Anticommuting sets for a compass model on an infinite chain of linked triangles

Each site has a spin ½ with Pauli matrices X, Y, Z, and a string is a product of these. H is the sum of h over all shifts of the site numbers by multiples of 3. Enclose the ground-state energy per cell, e₀, for
  (a) h = X₁X₂ + X₁X₃ + Z₂Z₃ + Y₃Y₄
  (b) h = Z₁Z₂ + Y₁Y₃ + X₂X₃ + X₃X₄
  (c) h = X₁X₂ + Y₁Y₃ + X₂X₃ + Z₃Z₄

Bounds are rounded outwards (lower ones down, upper ones up). Percentages come from the rounded numbers as printed.

(a) Giving each term its own lowest eigenvalue, e₀ ≥ −4. After averaging the state over shifts, a string and its shifts have the same mean. These terms anticommute:
  X₁X₂ with Z₂Z₃
  X₁X₃ with Z₂Z₃, Y₃Y₄
  Z₂Z₃ with Y₃Y₄
  Y₃Y₄ with X₄X₅, X₄X₆
A sum Σ aP of mutually anticommuting strings squares to Σ a², so it is at least −√(Σ a²). Splitting the terms into such groups,
  X₁X₃ + Z₂Z₃ + Y₃Y₄ ≥ −√(1 + 1 + 1) = −√3
  X₁X₂ ≥ −1
and e₀ ≥ −1 − √3 ≥ −2.7321.

Putting a = ⟨P⟩ gives Σ⟨P⟩² ≤ 1 on any such set. These inequalities can be added with weights, even where the sets overlap. The weighted sets
  2 × {X₁X₂, Z₂Z₃}
  5 × {X₁X₃, Z₂Z₃, Y₃Y₄}
  2 × {Y₃Y₄, X₄X₅}
add up to 4⟨X₁X₂⟩² + 5⟨X₁X₃⟩² + 7⟨Z₂Z₃⟩² + 7⟨Y₃Y₄⟩² ≤ 9. By Cauchy–Schwarz, with each squared coupling divided by its coefficient in that sum,
  ⟨h⟩² ≤ 9·(1/4 + 1/5 + 1/7 + 1/7) = 927/140,
so e₀ ≥ −2.5733.

For an upper bound, start from the uniform mixture with X₁X₂ = X₁X₃ = −1, repeated every three sites. With c = cos θ and s = sin θ, U = exp(iθG/2) has U†PU = cP + i·sPG if P anticommutes with G. Apply U, with all its repeats, in turn for
  G = X₁Y₂Z₃, c₁ = 15/17, s₁ = 8/17
  G = Y₃Z₄X₅, c₂ = 40/41, s₂ = −9/41
Only products of the fixed strings have nonzero means in the starting state, so ⟨X₁X₂⟩ = −c₁c₂ = −600/697, ⟨X₁X₃⟩ = −c₁c₂² = −24000/28577, ⟨Z₂Z₃⟩ = −s₁c₂² = −12800/28577, ⟨Y₃Y₄⟩ = c₁s₂ = −135/697. This gives ⟨h⟩ = −600/697 − 24000/28577 − 12800/28577 − 135/697 ≤ −2.3422.

Hence −2.5733 ≤ e₀ ≤ −2.3422, a gap of 9.9% of the trial energy's depth below the spectrum's mean (at 0). A ring of 12 sites gives −2.432 (uncertified).

(b) Term by term, e₀ ≥ −4. These terms anticommute:
  Z₁Z₂ with Y₁Y₃, X₂X₃
  Y₁Y₃ with X₂X₃, X₃X₄
  X₃X₄ with Z₄Z₅, Y₄Y₆
Grouping the terms,
  Z₁Z₂ + X₂X₃ + Y₁Y₃ ≥ −√(1 + 1 + 1) = −√3
  X₃X₄ ≥ −1
and e₀ ≥ −1 − √3 ≥ −2.7321.

The weighted sets
  1 × {Z₁Z₂, Y₁Y₃, X₂X₃}
  1 × {X₃X₄, Z₄Z₅, Y₄Y₆}
add up to 2⟨Z₁Z₂⟩² + 2⟨Y₁Y₃⟩² + ⟨X₂X₃⟩² + ⟨X₃X₄⟩² ≤ 2. By Cauchy–Schwarz,
  ⟨h⟩² ≤ 2·(1/2 + 1/2 + 1 + 1) = 6,
so e₀ ≥ −√6 ≥ −2.4495.

For an upper bound, take the state (unnormalized, with Z = 1 on ↑), repeated every three sites:
  3|↑↑↑⟩ + 5|↑↑↓⟩ − 6|↑↓↑⟩ − 7|↑↓↓⟩ − 7|↓↑↑⟩ − 6|↓↑↓⟩ + 5|↓↓↑⟩ + 3|↓↓↓⟩ on sites 1, 2 and 3, with ⟨X₁⟩ = ⟨X₂X₃⟩ = −6/7, ⟨X₃⟩ = 114/119, ⟨Y₁Y₃⟩ = −2/7, ⟨Z₁Z₂⟩ = −3/7
A term's mean is the product of its parts' means in the blocks. This gives ⟨h⟩ = −3/7 − 2/7 − 6/7 + (114/119)·(−6/7) = −1993/833 ≤ −2.3925.

Hence −2.4495 ≤ e₀ ≤ −2.3925, a gap of 2.4% of the trial energy's depth below the spectrum's mean (at 0). A ring of 12 sites gives −2.398.

(c) Term by term, e₀ ≥ −4. These terms anticommute:
  X₁X₂ with Y₁Y₃
  Y₁Y₃ with X₂X₃, Z₃Z₄
  X₂X₃ with Z₃Z₄
  Z₃Z₄ with X₄X₅, Y₄Y₆
Grouping the terms,
  X₂X₃ + Y₁Y₃ + Z₃Z₄ ≥ −√(1 + 1 + 1) = −√3
  X₁X₂ ≥ −1
and e₀ ≥ −1 − √3 ≥ −2.7321.

The weighted sets
  1 × {Y₁Y₃, X₂X₃, Z₃Z₄}
  1 × {Z₃Z₄, X₄X₅, Y₄Y₆}
add up to ⟨X₁X₂⟩² + 2⟨Y₁Y₃⟩² + ⟨X₂X₃⟩² + 2⟨Z₃Z₄⟩² ≤ 2. By Cauchy–Schwarz,
  ⟨h⟩² ≤ 2·(1 + 1/2 + 1 + 1/2) = 6,
so e₀ ≥ −√6 ≥ −2.4495.

For an upper bound, start from the uniform mixture with X₁X₂ = X₂X₃ = −1, repeated every three sites. Apply U, with all its repeats, in turn for
  G = Z₁X₂Y₃, c₁ = 15/17, s₁ = −8/17
  G = X₂Y₃Z₄, c₂ = 12/13, s₂ = 5/13
Then ⟨X₁X₂⟩ = ⟨X₂X₃⟩ = −c₁c₂ = −180/221, ⟨Y₁Y₃⟩ = s₁c₂ = −96/221, ⟨Z₃Z₄⟩ = −c₁s₂ = −75/221. This gives ⟨h⟩ = −180/221 − 96/221 − 180/221 − 75/221 = −531/221 ≤ −2.4027.

Hence −2.4495 ≤ e₀ ≤ −2.4027, a gap of 1.9% of the trial energy's depth below the spectrum's mean (at 0). A ring of 12 sites gives −2.432.